Weighted Anderson clusters for a spin-(½, 1, ½, ½) Heisenberg strip with four sites, one triangle, one pentagon and one pendant spin per cell

Each cell n ∈ ℤ has spins aₙ, bₙ, cₙ and dₙ of lengths ½, 1, ½ and ½ (ħ = 1), and

H = Σₙ [aₙ·bₙ − aₙ·cₙ − cₙ·aₙ₊₁ + aₙ·aₙ₊₁ − cₙ·dₙ + dₙ·dₙ₊₁].

Bound the ground-state energy per cell, e, by sharing each coupling among its copies in a finite cluster, equally and then optimally.

Gaps come from the printed, rounded bounds.

If the translates of K add up to H, then e is at least K's lowest level. All bounds are verified and rounded outwards. On the consecutive sites d₁, a₂, b₂, c₂, d₂, a₃ (written d₁…a₃), equal shares give

K = a₂·b₂ − a₂·c₂ − c₂·a₃ + a₂·a₃ − c₂·d₂ + d₁·d₂.

The sectors of K begin at −2.221 for total spin ½ (9 multiplets), −2.2484 for 3/2 (10), −1.386 for 5/2 (5) and 0.25 for 7/2 (1). So e ≥ −2.249.

On c₁…a₃, equal shares give

K = a₂·b₂ − a₂·c₂ − (1/2) (c₁·a₂ + c₂·a₃ + c₁·d₁ + c₂·d₂) + a₂·a₃ + d₁·d₂.

The sectors of K begin at −2.2790005 for total spin 0 (9 multiplets), −2.251 for 1 (19), −2.092 for 2 (15), −1.279 for 3 (6) and 0.25 for 4 (1). So e ≥ −2.27901.

The lowest multiplet has ⟨c₁·a₂⟩ = 0.22 and ⟨c₂·a₃⟩ = −0.15. To first order, moving part of a negative coupling to a copy with a lower mean raises the level. Optimizing and rounding gives

K = a₂·b₂ − a₂·c₂ − 0.25 c₁·a₂ − 0.75 c₂·a₃ + a₂·a₃ − 0.5 c₁·d₁ − 0.5 c₂·d₂ + d₁·d₂.

The sectors of K begin at −2.211 for total spin 0, −2.228 for 1, −2.135 for 2, −1.325 for 3 and 0.25 for 4. So e ≥ −2.228.

Matrix-product states of bond dimension χ give e ≤ −1.653 (χ = 2), −1.800 (χ = 4), −1.847 (χ = 8), −1.860 (χ = 16), −1.863 (χ = 32) and −1.864 (χ = 48). For 10 of the 19 clusters tried, picked by their results, the table has the lower bound with equal shares, that level's total spin, and the bound with optimized shares. A gap is the distance to −1.864 as a fraction of |e| ≈ 1.864.

cluster | spins | states | equal shares | total spin | gap | optimized | gap | time
d₁…a₃ | 6 | 96 | −2.249 | 3/2 | 21% | −2.249 | 21% | 0.01 s
d₁…b₃ | 7 | 288 | −2.226 | ½ | 19% | −2.226 | 19% | 0.01 s
a₁…d₂ | 8 | 576 | −2.256 | 1 | 21% | −2.192 | 18% | 0.05 s
d₁…d₃ | 9 | 1152 | −2.062 | ½ | 11% | −2.037 | 9.3% | 0.07 s
c₁…d₃ | 10 | 2304 | −2.098 | 0 | 13% | −2.015 | 8.1% | 0.1 s
d₁…a₄ | 10 | 2304 | −2.030 | 2 | 8.9% | −1.994 | 7.0% | 0.2 s
a₁…b₃ | 10 | 3456 | −2.168 | ½ | 16% | −2.150 | 15% | 0.1 s
b₁…c₃ | 10 | 3456 | −2.303 | degenerate | 24% | −2.192 | 18% | 0.2 s
c₁…a₄ | 11 | 4608 | −2.005 | 3/2 | 7.6% | −1.976 | 6.0% | 0.4 s
a₁…d₃ | 12 | 13824 | −1.995 | ½ | 7.0% | −1.967 | 5.5% | 1 s

So −1.967 ≤ e ≤ −1.864. The lower bound comes from the row a₁…d₃, whose shares are listed below. Optimized, d₁…a₄ already beats the −1.995 of twelve spins with equal shares. On d₁…a₄ optimizing gains 0.036. With the rest kept equal, reweighting aₙ·bₙ, aₙ·aₙ₊₁ and dₙ·dₙ₊₁ alone recovers 42% of the unrounded gain; aₙ·cₙ, cₙ·aₙ₊₁ and cₙ·dₙ alone, 30% (separate gains need not add up).

On a₁…d₃, the rounded shares below, listed from left to right, prove e ≥ −1.967. At the optimum, some state of the lowest level gives all copies of a term one mean. The means are uncertified.

term | copies' means at equal shares | new shares | common mean at the optimum | trial state
aₙ·bₙ | −0.93, −0.85, −0.88 | 0.16, 0.67, 0.17 | −0.910 | −0.946
aₙ·cₙ | 0.03, −0.03, 0.18 | −0.29, −0.57, −0.14 | 0.150 | 0.213
cₙ·aₙ₊₁ | 0.14, 0.14 | −0.51, −0.49 | 0.059 | 0.033
aₙ·aₙ₊₁ | −0.24, −0.26 | 0.46, 0.54 | −0.183 | −0.101
cₙ·dₙ | 0.19, 0.21, 0.14 | −0.38, −0.33, −0.29 | 0.187 | 0.166
dₙ·dₙ₊₁ | −0.46, −0.49 | 0.51, 0.49 | −0.478 | −0.405

With coupling J on aₙ·bₙ, aₙ·aₙ₊₁ and dₙ·dₙ₊₁, the cluster c₁…a₃ has these rounded best shares. The upper bounds use χ ≤ 16.

J | equal-share bound | shares of cₙ·aₙ₊₁ | cₙ·dₙ | e ≥ | e ≤
0.25 | −0.939 | −0.56, −0.44 | −0.48, −0.52 | −0.938 | −0.862
0.5 | −1.342 | −0.3, −0.7 | −0.5, −0.5 | −1.327 | −1.165
1.5 | −3.250 | −0.25, −0.75 | −0.5, −0.5 | −3.191 | −2.601
2 | −4.232 | −0.25, −0.75 | −0.5, −0.5 | −4.170 | −3.359